Order of two Bloch levels at Γ in a tetragonal lattice with space group P4₂/nnm

A particle in the infinite continuum has H = −∇² + V, with

V = −0.3 C₁ − 0.3 C₂ − 0.6 C₃
C₁ = cos 2z
C₂ = sin x sin z − sin y sin z
C₃ = cos x cos y cos z

The coordinates are the phases bᵢ·r of the cell's reciprocal basis, so ∇² = ∂x² + ∂y² + 0.25∂z², with energies in units of ħ²b₁²/2m. Reciprocal vectors G = (h, j, l) have integer entries, and |G|² = h² + j² + 0.25l².

At Bloch vector k = (0, 0, 0), sector A is even under (x, y, z) → (−y, −x, z), and odd under (−x, y + π, z + π) and (x + π, y + π, −z). Sector B is even under (x + π, y + π, −z), and odd under (−x, y + π, z + π) and (y, −x + π, z + π). Bound their lowest levels, E_A and E_B, and Δ = E_B − E_A.

Bounds are rounded outwards (lower ones down, upper ones up). Percentages and bounds on Δ come from the printed numbers.

Term by term V ≥ −(0.3×1 + 0.3×2 + 0.6×1) = −1.5, and subdividing the cell proves V ≥ v = −0.901.

Sector A has symmetrized waves of kinetic energy 0.25, 1, 2, …, of which eight are needed.

function | kinetic energy t | mean square
f₁ = sin z | 0.25 | 1/2
f₂ = sin x − sin y | 1 | 1
f₃ = sin x cos 2z − sin y cos 2z | 2 | 1/2
f₄ = sin x sin y sin z | 2.25 | 1/8
f₅ = sin 3z | 2.25 | 1/2
f₆ = cos x cos y sin 2z | 3 | 1/8
f₇ = cos 2x sin z + cos 2y sin z | 4.25 | 1/2
f₈ = sin 2x cos y cos z − cos x sin 2y cos z | 5.25 | 1/4

C₁f₁ = −(1/2) f₁ + (1/2) f₅
C₂f₁ = (1/2) f₂ − (1/2) f₃
C₃f₁ = (1/2) f₆
Vf₁ = 0.15 f₁ − 0.15 f₂ + 0.15 f₃ − 0.15 f₅ − 0.3 f₆
C₁f₂ = f₃
C₂f₂ = f₁ − 2 f₄ − (1/2) f₇
C₃f₂ = (1/2) f₈
Vf₂ = −0.3 f₁ − 0.3 f₃ + 0.6 f₄ + 0.15 f₇ − 0.3 f₈

So f₁ has energy θ = 0.25 + 0.15 = 0.4, and squared couplings (after normalization) w₂ = 0.15²×2 = 0.045, w₃ = 0.15² = 0.0225, w₅ = 0.15² = 0.0225 and w₆ = 0.3²/4 = 0.0225. Orthogonal to f₁ and f₂, H ≥ t + v ≥ 2 − 0.901 = 1.099. So E = 0.288 is a lower bound if the Schur complement of H − E on f₁ and f₂ is nonnegative. Each other function lowers that by at most the product of its couplings over t + v − E, which leaves 1/2 × [[a, b], [b, c]], with
a = 0.112 − 0.0225/0.811 − 0.0225/1.061 − 0.0225/1.811 ≥ 0.0506
c = 1.424 − 0.09/0.811 − 0.09/1.061 − 0.0225/3.061 − 0.045/4.061 ≥ 1.2097
|b| = |−0.3 + 0.045/0.811| ≤ 0.2446
As a > 0 and ac ≥ b², E_A ≥ 0.288. From above, f₁ + u f₂ has energy (0.4 − 0.6 u + 2 u²)/(1 + 2 u²), and u = 0.22 gives E_A ≤ 0.333.

Sector B starts at t = 0.25, 2, 2, …, of which eight are needed.

function | t | mean square
g₁ = cos z | 0.25 | 1/2
g₂ = cos x cos y | 2 | 1/4
g₃ = sin x sin 2z − sin y sin 2z | 2 | 1/2
g₄ = cos 3z | 2.25 | 1/2
g₅ = cos x cos y cos 2z | 3 | 1/8
g₆ = cos 2x cos z + cos 2y cos z | 4.25 | 1/2
g₇ = sin 2x cos y sin z − cos x sin 2y sin z | 5.25 | 1/4
g₈ = cos 2x cos 2y cos z | 8.25 | 1/8

C₁g₁ = (1/2) g₁ + (1/2) g₄
C₂g₁ = (1/2) g₃
C₃g₁ = (1/2) g₂ + (1/2) g₅
Vg₁ = −0.15 g₁ − 0.3 g₂ − 0.15 g₃ − 0.15 g₄ − 0.3 g₅
C₁g₂ = g₅
C₂g₂ = (1/2) g₇
C₃g₂ = (1/4) g₁ + (1/4) g₆ + (1/4) g₈
Vg₂ = −0.15 g₁ − 0.3 g₅ − 0.15 g₆ − 0.15 g₇ − 0.15 g₈

Here θ = 0.25 − 0.15 = 0.1, and w₂ = 0.3²/2 = 0.045, w₃ = 0.15² = 0.0225, w₄ = 0.15² = 0.0225 and w₅ = 0.3²/4 = 0.0225. Keeping g₁ and g₂, with E = 0.0244 below 2 − 0.901:
a = 0.0756 − 0.0225/1.0746 − 0.0225/1.3246 − 0.0225/2.0746 ≥ 0.02683
c = 0.9878 − 0.0225/2.0746 − 0.0225/3.3246 − 0.01125/4.3246 − 0.005625/7.3246 ≥ 0.96681
|b| = |−0.15 − 0.0225/2.0746| ≤ 0.16085
As a > 0 and ac ≥ b², E_B ≥ 0.0244. From above, g₁ + u g₂ has energy (0.1 − 0.3 u + u²)/(1 + 0.5 u²), and u = 0.16 gives E_B ≤ 0.0767.

So far −0.3086 ≤ Δ ≤ −0.2113, which already puts B lower. Now let P project on a sector's n functions of least kinetic energy, listed above or not. Ritz's upper bound ignores the rest. Schur's lower bound keeps the couplings to them, but lowers V to −0.901 among them. Aronszajn's lowers W = V + 0.901 ≥ 0 to WP(PWP)⁻¹PW, and also bounds the second level, which Temple's inequality needs.

sector | n | Ritz (upper) | Schur | Aronszajn | Temple | (upper − best lower)/splitting | time
A | 1 | 0.40 | −0.03 | 0.01 | −1.64 | 149% | 4 ms
A | 3 | 0.329 | 0.294 | 0.295 | 0.252 | 13% | 4 ms
A | 8 | 0.30787 | 0.30711 | 0.30713 | 0.30315 | 0.28% | 4 ms
A | 18 | 0.3072468 | 0.3072418 | 0.3072418 | 0.3071822 | 0.0019% | 5 ms
B | 1 | 0.100 | 0.010 | 0.019 | −0.013 | 31% | 4 ms
B | 3 | 0.066 | 0.035 | 0.037 | 0.025 | 11% | 4 ms
B | 8 | 0.04505 | 0.04465 | 0.04466 | 0.04395 | 0.15% | 4 ms
B | 18 | 0.0447182 | 0.0447142 | 0.0447143 | 0.0446977 | 0.0015% | 5 ms

Hence −0.2625325 ≤ Δ ≤ −0.2625236, and B is lower. Among all the levels at this k (uncertified), E_A is band 3 and E_B is band 2.

First-order perturbation theory gives Δ = −0.3. Second order gives 0.4 − 0.045/0.75 − 0.0225/1.75 − 0.0225/2 − 0.0225/2.75 ≈ 0.30771 for A, which is provably too high, by about 0.18% of |Δ|. For B it gives 0.1 − 0.0675/1.75 − 0.0225/2 − 0.0225/2.75 ≈ 0.04200, which is provably too low, by about 1.0% of |Δ|.

Against E_B ≈ 0.0447146 (from a more precise calculation), at n = 8 the Ritz value, 0.0450486, is 0.0003340 too high and the Schur bound, 0.0446562, is 0.0000584 too low. The omitted part of the state has mean kinetic energy 5.9 and mean potential −0.07 (uncertified), where the bound assumes −0.901. Giving every omitted function the least of their kinetic energies, 5, makes the Schur bound 0.0445599, which multiplies its error by 2.6. Using the floor −1.5 instead makes the Schur bound 0.0446002, which multiplies its error by 2.0.